Driven two-photon Jaynes–Cummings model with a Stark term and a Kerr term: which of two sectors lies lower

A doublet (σz = ±1, σ₊ = σ₋† = |↑⟩⟨↓|) couples to an untruncated oscillator a. In units of a's quantum,
H = a†a + 0.25σz − 0.1σz a†a + 0.5a†²a² + 0.6(a²σ₊ + a†²σ₋) + (σ₊ + σ₋).
E₁ is the lowest energy among the states that H connects to |0,↓⟩ (no quanta), and E₂ the same for |1,↓⟩. Enclose E₂ − E₁.

Bounds are rounded outwards (lower ones down, upper ones up), and pivots are rounded down. Gaps come from the printed numbers.

First sector. a²σ₊ annihilates |0,↓⟩, and σ₊ and a†²σ₋ alternately generate |0,↓⟩, |0,↑⟩, |2,↓⟩, |2,↑⟩, |4,↓⟩, …. In this chain d(n) = ⟨n|H|n⟩ and β(n) = ⟨n−1|H|n⟩², counting sites from 0.
|2j,↓⟩: d(2j) = 2j − 0.25 + 0.1(2j) + 0.5(2j)(2j−1) = 2j² + 1.2j − 0.25, β(2j) = 0.36(2j)(2j−1).
|2j,↑⟩: d(2j+1) = 2j + 0.25 − 0.1(2j) + 0.5(2j)(2j−1) = 2j² + 0.8j + 0.25, β(2j+1) = 1.
Thus d = −0.25, 0.25, 2.95, 3.05, 10.15, 9.85, 21.35, 20.65, … and β = 0, 1, 0.72, 1, 4.32, 1, 10.8, 1, ….

Second sector. a²σ₊ annihilates |1,↓⟩, and σ₊ and a†²σ₋ alternately generate |1,↓⟩, |1,↑⟩, |3,↓⟩, |3,↑⟩, |5,↓⟩, ….
|2j+1,↓⟩: d(2j) = (2j+1) − 0.25 + 0.1(2j+1) + 0.5(2j+1)(2j) = 2j² + 3.2j + 0.85, β(2j) = 0.36(2j+1)(2j).
|2j+1,↑⟩: d(2j+1) = (2j+1) + 0.25 − 0.1(2j+1) + 0.5(2j+1)(2j) = 2j² + 2.8j + 1.15, β(2j+1) = 1.
Thus d = 0.85, 1.15, 6.05, 5.95, 15.25, 14.75, 28.45, 27.55, … and β = 0, 1, 2.16, 1, 7.2, 1, 15.12, 1, ….

In the first sector, ψ = (20, −17, 4, −1) has Σψ² = 706 and Σdψ² = −100 + 72.25 + 47.2 + 3.05 = 22.5, and the links subtract 2(340√1 + 68√0.72 + 4√1) ≥ 803.39, so ⟨H⟩ ≤ (22.5 − 803.39)/706 ≤ −1.106. For any weight q > 0, a link can lower the energy by at most qψ(n)² + (β/q)ψ(n−1)², by a completed square. So H ≥ diag R, with R(n) = d(n) − q(n) − β(n+1)/q(n+1) and q(0) = 0. In the second sector, q(2j) = 3(2j+1) and q(2j+1) = 5 give, for n ≥ 1,
R(2j) = 2j² + 3.2j + 0.85 − 3(2j+1) − 0.2 = 2j² − 2.8j − 2.35,
R(2j+1) = 2j² + 2.8j + 1.15 − 5 − 0.12(2j+2) = 2j² + 2.56j − 4.09.
Beyond site 3, R(n) ≥ R(4) = 0.05 ≥ x = −0.18, so there the pivots of H − x, eliminated inwards by p(n) = d(n) − x − β(n+1)/p(n+1), are at least q(n). From q(4) = 15, rounding down:
p(3): 6.13 − 7.2/15 → 5.65
p(2): 6.23 − 1/5.65 → 6.053
p(1): 1.33 − 2.16/6.053 → 0.973
p(0): 1.03 − 1/0.973 → 0.002
All are positive, so E₂ ≥ −0.18 > −1.106 ≥ E₁.

Conversely, for E₂, ψ = (19, −20, 5, −1) has Σψ² = 787 and Σdψ² = 306.85 + 460 + 151.25 + 5.95 = 924.05, and the links subtract 2(380√1 + 100√2.16 + 5√1) ≥ 1063.93, so ⟨H⟩ ≤ (924.05 − 1063.93)/787 ≤ −0.177. For E₁, q(2j) = 2.5(2j) and q(2j+1) = 2.5 give
R(2j) = 2j² + 1.2j − 0.25 − 2.5(2j) − 0.4 = 2j² − 3.8j − 0.65,
R(2j+1) = 2j² + 0.8j + 0.25 − 2.5 − 0.144(2j+1) = 2j² + 0.512j − 2.394.
Beyond site 3, R(n) ≥ R(4) = −0.25 ≥ x = −1.108, and from q(4) = 10:
p(3): 4.158 − 4.32/10 → 3.726
p(2): 4.058 − 1/3.726 → 3.789
p(1): 1.358 − 0.72/3.789 → 1.167
p(0): 0.858 − 1/1.167 → 0.001
Hence 0.926 ≤ E₂ − E₁ ≤ −0.177 + 1.108 = 0.931.

With more digits, and the two gaps' sum relative to the splitting of about 0.928:
last site kept | E₁ | E₂ | both gaps/splitting | decided | time
1 | [−2.45, −1.03] | [−3.15, −0.01] | 4.9 | no | 5 ms
2 | [−1.1098, −1.1017] | [−0.1796, −0.1738] | 0.015 | yes | 6 ms
3 | [−1.10697, −1.10638] | [−0.17887, −0.17845] | 0.0011 | yes | 5 ms
4 | [−1.106912, −1.106890] | [−0.1788565, −0.1788508] | 3.0e-5 | yes | 5 ms
So 0.928033 ≤ E₂ − E₁ ≤ 0.928062 from the last row, against 1.1 without the coupling. The last row's upper states have ⟨a†a⟩ ≈ 0.0446 and ⟨σz⟩ ≈ −0.169, against ⟨a†a⟩ ≈ 1.06 and ⟨σz⟩ ≈ −0.001 (uncertified).

With the couplings scaled by λ:
λ | E₂ − E₁
0.25 | [1.05, 1.06]
0.5 | [1.01, 1.02]
0.75 | [0.974, 0.975]
1 | [0.928, 0.929]
1.25 | [0.873, 0.874]
1.5 | [0.812, 0.813]
2 | [0.671, 0.672]